Rotational levels of ¹³⁸Ba¹²C up to J = 80

For the ³Σ⁻ state of ¹³⁸Ba¹²C, with electron spin ignored, let ρ = r/(2.536 Å) > 0 be the scaled bond length and z = 1 − 1/ρ. At rotational quantum number J, in cm⁻¹,

H_J = 0.2374(−d²/dρ² + J(J + 1)/ρ²) + V, V = 167400z² − 126000z³ − 367000z⁴ + 429000z⁵ + 3100000z⁶.

The constant B = 0.2374 belongs to the reduced mass 11.039 u. V was fitted to B3LYP/def2-TZVPP energies from 2.23 to 3.01 Å (rms error 2 cm⁻¹ about its unrounded minimum) and made to keep a single well outside that range; the rounded numbers define H_J.

Bound the lowest eigenvalue E(J) for J ≤ 80, and the rotational constant B₀ = 0.2374⟨1/ρ²⟩ of the J = 0 state. All claims are about this model, not about experiment.

Bounds, including the coefficients of linear ones, the range of B₀'s percentage change and any figure marked "at least", are rounded outwards (lower ones down, upper ones up). Gaps and percentages come from the printed numbers.

By Sturm's theorem V ≥ 131760(z − 0.00026)² − 0.05 for all z < 1. The right side is Kratzer's potential, 131760/ρ² − 263451.5/ρ + 131691.4. Its 1/ρ² term joins the centrifugal one, leaving a Coulomb problem at any J. With g = 131760/0.2374 = 555012.637 and n = ½ + √(g + (J + ½)²),

E(J) ≥ 131760·0.99974²·(1 − g/n²) − 0.05.

At J = 0, n = 745.491870 and E ≥ 176.6; at J = 80, n = 749.828290 and E ≥ 1693.3. The curve 131000z², also under V and with its own g = 551811.289, gives a lower bound β on the next level when n is raised by 1.

Trial functions ρ^p exp(−bρ) have rational moments. For J = 0 take p = 836.56 and b = 835, so that (1673.12 − k)⟨zᵏ⁺¹⟩ = (3.12 − 2k)⟨zᵏ⟩ + k⟨zᵏ⁻¹⟩ and ⟨z⟩ = 0.00186, ⟨z²⟩ = 0.0005992922, ⟨z³⟩ = 1.916×10⁻⁶, ⟨z⁴⟩ = 1.073×10⁻⁶, ⟨z⁵⟩ = 1.45×10⁻⁹ and ⟨z⁶⟩ = 3.21×10⁻⁹. The kinetic energy is 0.2374·835²/1672.12 = 98.9888 and ⟨V⟩ = 100.3215 − 0.2414 − 0.3939 + 0.0006 + 0.0100. The sum ε, rounded up below, is an upper bound, and with the variance σ² Temple's lower bound is ε − σ²/(β − ε).

J | Kratzer's bound | p | b | ε | σ² | β | Temple's bound
0 | 176.6 | 836.56 | 835 | 198.686 | 19.3 | 527.5 | 198.626
20 | 275.9 | 836.06 | 834 | 298.023 | 19.6 | 626.5 | 297.962
40 | 563.8 | 835.5 | 832 | 585.896 | 20.1 | 913.3 | 585.833
60 | 1037.6 | 833.9 | 828 | 1060.326 | 21.1 | 1385.4 | 1060.260
80 | 1693.3 | 831.25 | 822 | 1718.046 | 22.5 | 2038.8 | 1717.974

At J = 80 the gap between the bounds, relative to the rotational energy 1519, is 1.6% with Kratzer's curve (200 ms) and 0.0047% with Temple's (70 ms, given β). Mixing in the powers ρ^(p−2) to ρ^(p+2) gives [1718.025415, 1718.025438], or 1.5×10⁻⁶% (3 ms, given β, p and b), and with ρ^(p−4) to ρ^(p+4) the gap is 6.6×10⁻⁸% (9 ms). Those nine functions give 198.669181 ≤ E(0) ≤ 198.669182, 298.005729 ≤ E(20) ≤ 298.005730, 585.877831 ≤ E(40) ≤ 585.877832, 1060.306975 ≤ E(60) ≤ 1060.306976 and 1718.025434 ≤ E(80) ≤ 1718.025435.

H_J is linear in λ = J(J + 1), so E is a minimum of linear functions and concave in λ. It lies above the chord from λ = 0 to 6480, and below the line given by the J = 0 trial function, whose ⟨1/ρ²⟩ is 1670²/(1673.12·1672.12). For all 81 values of J at once,

198.669 + 0.234468λ ≤ E(J) ≤ 198.686 + 0.236657λ.

At J = 40 (λ = 1640) this reads 583.19652 ≤ E ≤ 586.80348. The chord loses 2.7 there, against 22 for Kratzer's curve.

B₀ is the slope at λ = 0, so it lies between the slopes of the chords on either side. The operator is just as well defined for the unphysical λ = ±¼. Thirteen functions give E ≥ 198.610016768 at λ = −¼, E ≤ 198.669181233 at 0 and E ≥ 198.728345653 at ¼, so 0.23665768 ≤ B₀ ≤ 0.23665786. Zero-point motion thus changes the rotational constant of ¹³⁸Ba¹²C by −0.3127% to −0.3126%. Dunham's first-order estimate, with ω = 2√(0.2374·167400) and a₁ = −126000/167400 − 2, is B + 3B²(1 + a₁)/ω = 0.236656743, too low by at least 9.3×10⁻⁷.

Concavity also makes the rigid rotor E(0) + B₀λ an upper bound. Its certified excess, beside the usual centrifugal estimate (0.2374²/167400)λ², is:

J | excess | estimate
20 | [0.059676, 0.059755] | 0.059389
40 | [0.90994, 0.91025] | 0.90551
60 | [4.52931, 4.52998] | 4.5099
80 | [14.1855, 14.1867] | 14.1370

At J = 80 the estimate is too low by at least 0.048.

Gaps and ratios use the printed bounds unless stated. Intermediate decimals and uncertified values are each rounded from full precision.